A lower bound worked in full for doublet CaGa, (3e, 4o)

The bond length is set to 3.10 Å. H is the Coulomb Hamiltonian of 3 electrons in the 4 natural orbitals of a ²B₂ CASSCF/cc-pVDZ solution, with 24 inner orbitals (13 a₁, 1 a₂, 5 b₁, 5 b₂) kept full.

Orbitals (C2v labels; main atomic weights):
1 (a₁): σ; Ca 4s 67%, Ga 4p 26%
2 (b₂): Ga 4pπ
3 (a₁): σ; Ga 4p 54%, Ca 4p 29%
4 (b₁): Ca 4pπ

With E_pq = Σ_σ a†_pσ a_qσ, and leaving out the constant energy of the nuclei and inner orbitals, H = Σ h_pq E_pq + ½ Σ (pq|rs)(E_pq E_rs − δ_qr E_ps). The integrals below, rounded to whole millihartrees (mEh), define this finite model, whose lower bounds say nothing about the continuum. Those not related to them by permutation symmetry are zero.
h₁₁ = −570, h₂₂ = −547, h₃₃ = −505, h₄₄ = −465, h₁₃ = 51
(11|11) = 202, (22|22) = 257, (33|33) = 209, (44|44) = 229, (11|22) = 180, (11|33) = 199, (11|44) = 200, (22|33) = 190, (22|44) = 162, (33|44) = 184
(12|12) = 10, (13|13) = 61, (14|14) = 38, (23|23) = 9, (24|24) = 4, (34|34) = 12
(11|13) = −2, (12|23) = −8, (13|22) = −55, (13|33) = −10, (13|44) = 12, (14|34) = 10

Enclose its lowest doublet energy E by a trial state and a certificate short enough to check.

Energy bounds are rounded outwards (lower ones down, upper ones up), and floors on eigenvalues and the certificate's constant are rounded down. Gaps come from the printed energies.

The determinant Φ with occupations |2100⟩ has E₀ = 2h₁₁ + h₂₂ + (11|11) + 2(11|22) − (12|12) = −1135. These orthogonal functions have its spin:
E₃₁²Φ/2, with coupling to Φ (13|13) = 61, lies −2h₁₁ + 2h₃₃ − (11|11) + (33|33) − 2(11|22) + 2(22|33) + (12|12) − (23|23) = 158 above it
E₄₁²Φ/2, with coupling to Φ (14|14) = 38, lies −2h₁₁ + 2h₄₄ − (11|11) + (44|44) − 2(11|22) + 2(22|44) + (12|12) − (24|24) = 207 above it
E₃₂E₂₁Φ, with squared norm 2 and coupling to Φ h₁₃ + (11|13) + (12|23) + (13|22) = −14
On Φ and these, H − E₀ has the lower triangle [0; 61, 158; 38, 12, 207; −14, 2, 10, 111]. The coefficients 1, −0.32, −0.15, 0.1 give E ≤ −1135 − 30.5693/1.1449 ≤ −1161.70. Full CI, which is numerically exact, gives E ≤ −1162.863, so the correlation energy E₀ − E is 27.863 mEh.

On 3 electrons, H is a sum over pairs of K = (h + h′)/2 + v, where h and h′ act on the pair's two electrons and v is their repulsion. A doublet has on average 1.5 singlet and 1.5 triplet pairs. Each costs at least K's lowest eigenvalue for its spin (the D condition). The normalized pair 11 has 2×(−570)/2 + 202 = −368.0, and 12 has (−570 − 547)/2 + 180 ± 10. Here are K's blocks, as rounded lower triangles, each with a floor on its eigenvalues that was proved by exact elimination.
Singlet 11, 13, 22, 33, 44: [−368.0; 33.2, −277.5; 10.0, −11.3, −290.0; 61.0, 21.9, 9.0, −296.0; 38.0, 14.1, 4.0, 12.0, −236.0] ≥ −409.8
Singlet 12, 23: [−368.5; −37.5, −327.0] ≥ −390.7
Singlet 14, 34: [−279.5; 47.5, −289.0] ≥ −332.0
Singlet 24: −340.0
Triplet 12, 23: [−388.5; 21.5, −345.0] ≥ −397.4
Triplet 13: −399.5
Triplet 14, 34: [−355.5; 27.5, −313.0] ≥ −369.1
Triplet 24: −348.0
So E ≥ −1.5×409.8 − 1.5×399.5 ≥ −1214.0, a gap of 184% of the correlation energy.

Holes give the Q condition. The full shell has the Fock elements F₁₁ = −570 + 202 + 2×180 − 10 + 2×199 − 61 + 2×200 − 38 = 681, F₂₂ = −547 + 257 + 2×180 − 10 + 2×190 − 9 + 2×162 − 4 = 751, F₃₃ = −505 + 209 + 2×199 − 61 + 2×190 − 9 + 2×184 − 12 = 768, F₄₄ = −465 + 229 + 2×200 − 38 + 2×162 − 4 + 2×184 − 12 = 802 and F₁₃ = −49, and the energy tr(h + F) = 915. Its 5 holes have −F for h and the same repulsion, and form 4 singlet and 6 triplet pairs.
Singlet 11, 13, 22, 33, 44: [−138.5; 14.5, −102.3; 10.0, −11.3, −118.5; 61.0, 3.2, 9.0, −175.0; 38.0, 14.1, 4.0, 12.0, −172.0] ≥ −224.6
Singlet 12, 23: [−168.0; −50.8, −180.8] ≥ −225.7
Singlet 14, 34: [−132.8; 34.3, −196.5] ≥ −211.5
Singlet 24: at least −222.3
Triplet 12, 23: [−188.0; 34.8, −198.8] ≥ −228.7
Triplet 13: at least −224.3
Triplet 14, 34: [−208.8; 14.3, −220.5] ≥ −230.2
Triplet 24: at least −230.3
So E ≥ 915 − 4×225.7 − 6×230.3 = −1369.6, a gap of 742%.

Subtracting squares first does better. Let γ_pq = ⟨E_pq⟩ and Γ_pq,rs = Σ_στ ⟨a†_pσ a†_qτ a_sτ a_rσ⟩ = Γ_qp,sr = Γ_rs,pq in a real state, so that ⟨H⟩ = Σ h_pq γ_pq + ½ Σ (pr|qs) Γ_pq,rs. ‖B‖² is ⟨B†B⟩ summed over any spin components, and σ_pq = a†_p σ a_q with Pauli's matrices.
s₁ = ‖E₁₃ − 0.66E₂₂ + 0.36E₃₁ + 0.65‖² = 0.4225 + 0.1296γ₁₁ − 0.4224γ₂₂ + γ₃₃ + 1.768γ₁₃ + 1.1296Γ₁₃,₃₁ + 0.4356Γ₂₂,₂₂ + 0.72Γ₁₁,₃₃ − 1.7952Γ₁₂,₃₂
s₂ = ‖E₁₂ − 0.3E₃₂ + 0.12E₂₁‖² = 0.0144γ₁₁ + 1.09γ₂₂ + 1.0144Γ₁₂,₂₁ + 0.09Γ₂₃,₃₂ + 0.24Γ₁₁,₂₂ − 0.6Γ₁₂,₂₃ − 0.072Γ₁₃,₂₂
s₃ = ‖σ₁₄ − 0.55σ₃₄ − 0.19σ₄₃ − 0.16σ₄₁‖² = 0.0768γ₁₁ + 0.1083γ₃₃ + 3.9075γ₄₄ + 0.1824γ₁₃ − 2.0512Γ₁₄,₁₄ − 1.0256Γ₁₄,₄₁ − 0.6772Γ₃₄,₃₄ − 0.3386Γ₃₄,₄₃ + 0.96Γ₁₁,₄₄ + 0.612Γ₁₃,₄₄ + 2.0784Γ₁₄,₃₄ + 1.0392Γ₁₄,₄₃ − 0.627Γ₃₃,₄₄
s₄ = ‖σ₁₃ − 0.33σ₃₁ − 0.24σ₁₁ + 0.13σ₂₂‖² = 0.4995γ₁₁ + 0.0507γ₂₂ + 3γ₃₃ − 1.44γ₁₃ − 0.1728Γ₁₁,₁₁ + 0.0624Γ₁₂,₁₂ + 0.1248Γ₁₂,₂₁ − 2.2178Γ₁₃,₁₃ − 1.1089Γ₁₃,₃₁ − 0.0507Γ₂₂,₂₂ + 0.9648Γ₁₁,₁₃ + 1.98Γ₁₁,₃₃ − 0.3484Γ₁₂,₂₃ − 0.1742Γ₁₂,₃₂
s₅ = ‖σ₃₄ + 0.61σ₁₄ + 0.37σ₄₃ − 0.09σ₄₁‖² = 0.0243γ₁₁ + 0.4107γ₃₃ + 4.1163γ₄₄ − 0.1998γ₁₃ − 0.7604Γ₁₄,₁₄ − 0.3802Γ₁₄,₄₁ − 2.2738Γ₃₄,₃₄ − 1.1369Γ₃₄,₄₃ + 0.3294Γ₁₁,₄₄ − 0.8142Γ₁₃,₄₄ − 2.3068Γ₁₄,₃₄ − 1.1534Γ₁₄,₄₃ − 2.22Γ₃₃,₄₄

In ⟨H⟩ − 51.1s₁ − 10.9s₂ − 15.5s₃ − 8s₄ − 1.4s₅, these coefficients change:
constant: −0.4225×51.1 ≥ −21.59
γ₁₁: −570 − 0.1296×51.1 − 0.0144×10.9 − 0.0768×15.5 − 0.4995×8 − 0.0243×1.4 ≈ −582
γ₂₂: −547 + 0.4224×51.1 − 1.09×10.9 − 0.0507×8 ≈ −537.7
γ₃₃: −505 − 51.1 − 0.1083×15.5 − 3×8 − 0.4107×1.4 ≈ −582.35
γ₄₄: −465 − 3.9075×15.5 − 4.1163×1.4 ≈ −531.33
γ₁₃: 102 − 1.768×51.1 − 0.1824×15.5 + 1.44×8 + 0.1998×1.4 ≈ 20.63
Γ₁₁,₁₁: 101 + 0.1728×8 ≈ 102.38
Γ₁₂,₁₂: 180 − 0.0624×8 ≈ 179.5
Γ₁₂,₂₁: 10 − 1.0144×10.9 − 0.1248×8 ≈ −2.06
Γ₁₃,₁₃: 199 + 2.2178×8 ≈ 216.74
Γ₁₃,₃₁: 61 − 1.1296×51.1 + 1.1089×8 ≈ 12.15
Γ₁₄,₁₄: 200 + 2.0512×15.5 + 0.7604×1.4 ≈ 232.86
Γ₁₄,₄₁: 38 + 1.0256×15.5 + 0.3802×1.4 ≈ 54.43
Γ₂₂,₂₂: 128.5 − 0.4356×51.1 + 0.0507×8 ≈ 106.65
Γ₂₃,₃₂: 9 − 0.09×10.9 ≈ 8.02
Γ₃₄,₃₄: 184 + 0.6772×15.5 + 2.2738×1.4 ≈ 197.68
Γ₃₄,₄₃: 12 + 0.3386×15.5 + 1.1369×1.4 ≈ 18.84
Γ₁₁,₁₃: −4 − 0.9648×8 ≈ −11.72
Γ₁₁,₂₂: 10 − 0.24×10.9 ≈ 7.38
Γ₁₁,₃₃: 61 − 0.72×51.1 − 1.98×8 ≈ 8.37
Γ₁₁,₄₄: 38 − 0.96×15.5 − 0.3294×1.4 ≈ 22.66
Γ₁₂,₂₃: −16 + 0.6×10.9 + 0.3484×8 ≈ −6.67
Γ₁₂,₃₂: −110 + 1.7952×51.1 + 0.1742×8 ≈ −16.87
Γ₁₃,₂₂: −16 + 0.072×10.9 ≈ −15.22
Γ₁₃,₄₄: 20 − 0.612×15.5 + 0.8142×1.4 ≈ 11.65
Γ₁₄,₃₄: 24 − 2.0784×15.5 + 2.3068×1.4 ≈ −4.99
Γ₁₄,₄₃: 20 − 1.0392×15.5 + 1.1534×1.4 ≈ 5.51
Γ₃₃,₄₄: 12 + 0.627×15.5 + 2.22×1.4 ≈ 24.83
Sharing each, unrounded, among its equal moments gives new integrals, and a new K.
Singlet 11, 13, 22, 33, 44: [−377.24; −0.99, −353.29; 7.38, −10.76, −324.41; 8.37, −6.85, 9.00, −373.35; 22.66, 8.24, 4.00, 24.83, −302.33] ≥ −384.36
Singlet 12, 23: [−382.41; −6.62, −362.01] ≥ −384.37
Singlet 14, 34: [−269.38; 5.42, −340.32] ≥ −340.74
Singlet 24: at least −368.52
Triplet 12, 23: [−378.29; −0.06, −378.05] ≥ −378.31
Triplet 13: at least −377.59
Triplet 14, 34: [−378.24; −0.09, −378.00] ≥ −378.27
Triplet 24: at least −376.52
So E ≥ −21.59 − 1.5×384.37 − 1.5×378.31 = −1165.61, a gap of 9.9%, and with the short trial state −1165.61 ≤ E ≤ −1161.70.

What each square buys, with the weights optimized afresh each time:
square | E ≥ with those up to it | E ≥ with all but it
s₁ | −1184.7 | −1206.5
s₂ | −1169.4 | −1171.4
s₃ | −1168.3 | −1168.0
s₄ | −1165.7 | −1168.3
s₅ | −1165.6 | −1165.7

A semidefinite program over all squares of aa, a†a† and a†a (DQG) certifies −1164.780 (a gap of 6.9%, in 0.02 s). Adding T1 and T2′, the sums of two squares of cubic operators whose three-electron terms cancel, gives −1162.864 (exact but for rounding).